A particle in a floor plan of nine rectangles

· · A · ·
B C D E F
G H · · ·
· I · · ·

The columns are 2, 4, 1, 1 and 3 wide, and the rows, from the top, 2, 1, 2 and 2 high. Bound the lowest eigenvalue λ of the continuum −∇² in the lettered region, with ψ = 0 on its walls. Is the five-point finite-difference eigenvalue a bound here?

Bounds are rounded outwards (lower ones down, upper ones up). Gaps and percentages come from the printed bounds.

Enlarging the region lowers λ, so the enclosing 11×7 box gives λ ≥ π²(1/121 + 1/49) ≥ 0.2829. Rounding it into a disc of the same area 33 also lowers it (Faber–Krahn), so λ ≥ 2.4048²π/33 ≥ 0.5505. Along a wall-to-wall chord of length ℓ, the kinetic energy is at least π²/ℓ² per unit probability. Summed over the axis-parallel chords through a point, 1/ℓ² is 1/121 + 1/25 = 146/3025 in C; 1/36 + 1/25 = 61/900 in H; 1/25 + 1/16 = 41/400 in I; 1/121 + 1/9 = 130/1089 in B and D; 1/36 + 1/9 = 5/36 in G; 1/121 + 1 = 122/121 in E and F; and no less in A. So λ ≥ 146π²/3025 ≥ 0.4763.

The inscribed 4×5 rectangle CHI gives λ ≤ 41π²/400 ≤ 1.012. A better trial state mixes the normalized ground states of two rectangles, each extended by zero: u₁ on CHI (4×5, level 1.012) and u₂ on BCGH (6×3, level 1.371). Where they overlap, (∫uᵢuⱼ, ∫∇uᵢ·∇uⱼ) is (0.593, 0.398) for u₁u₂. These are rounded to the safe side, and ψ = 5u₁ + 2u₂ has ∫ψ² ≥ 40.86 and ∫|∇ψ|² ≤ 38.744, so λ ≤ 0.9483.

Hersch's method gives each shared edge its own number p, and adds p∫ψ² over that edge to the energy on one side and −p∫ψ² on the other, which changes nothing in total. Each rectangle then separates into intervals with these Robin coefficients at their ends (∞ at walls), and λ is at least the lowest rectangle's level. The table gives each interval's two coefficients and its ground state, with rounded constants and coordinates measured within the rectangle, and adds up the exact levels, each rounded down.

rectangle | x ends: ground state | y ends: ground state | level ≥
A | (∞, ∞): sin(πx) | (−3, ∞): sinh(3.00(2−y)) | 9.869 − 9.000 = 0.869
B | (∞, −0.32): sin(0.501x) | (−0.8, ∞): sin(0.759(1−y)) | 0.251 + 0.576 = 0.827
C | (0.32, 2.28): sin(0.486(4−x) + 0.21) | (−0.79, ∞): sin(0.777(1−y)) | 0.236 + 0.604 = 0.840
D | (−2.28, 3): sinh(2.27(1−x) + 0.99) | (∞, 3): sin(2.46y) | −5.169 + 6.030 = 0.861
E | (−3, 3): exp(−3x) | (∞, ∞): sin(πy) | −9.000 + 9.869 = 0.869
F | (−3, ∞): sinh(3.00(3−x)) | (∞, ∞): sin(πy) | −9.000 + 9.869 = 0.869
G | (∞, −0.73): sinh(0.615x) | (∞, 0.8): sin(1.10y) | −0.379 + 1.209 = 0.830
H | (0.73, ∞): sin(0.611(4−x)) | (0.35, 0.79): cos(0.673y − 0.48) | 0.373 + 0.452 = 0.825
I | (∞, ∞): sin(πx/4) | (∞, −0.35): sin(0.460y) | 0.616 + 0.211 = 0.827

Hence λ ≥ 0.825, set by H. Subdividing tightens this. Each row below uses the optimal p on its grid for the lower bound, and Rayleigh–Ritz with piecewise biquadratic functions for the upper one. Graded parts grow as 1:3:5:… from both ends.

parts per side | numbers p | functions | lower | upper | gap/upper | time
1 | 9 | 19 | 0.827 | 0.890 | 7.1% | 8 ms
2 equal | 54 | 109 | 0.843 | 0.880 | 4.2% | 20 ms
4 equal | 252 | 505 | 0.857 | 0.875 | 2.1% | 40 ms
8 equal | 1080 | 2161 | 0.8653 | 0.8731 | 0.89% | 0.1 s
8 graded | 1080 | 2161 | 0.8687 | 0.8724 | 0.42% | 0.1 s
16 graded | 4464 | 8929 | 0.8711 | 0.8722 | 0.13% | 0.5 s

The certificate's 0.825 closes 85% of the gap between Faber–Krahn's 0.5505 and the upper bound 0.8722.

On a box, the five-point Laplacian always underestimates λ. On this region it gives, in floating point:

spacing | inner points | eigenvalue | verdict
1/2 | 97 | 0.8770 | too high
1/3 | 244 | 0.8763 | too high
1/4 | 457 | 0.8755 | too high
1/6 | 1081 | 0.8744 | too high
1/8 | 1969 | 0.8738 | too high
1/12 | 4537 | 0.8732 | too high
1/16 | 8161 | 0.8729 | too high

So it is not a lower bound here.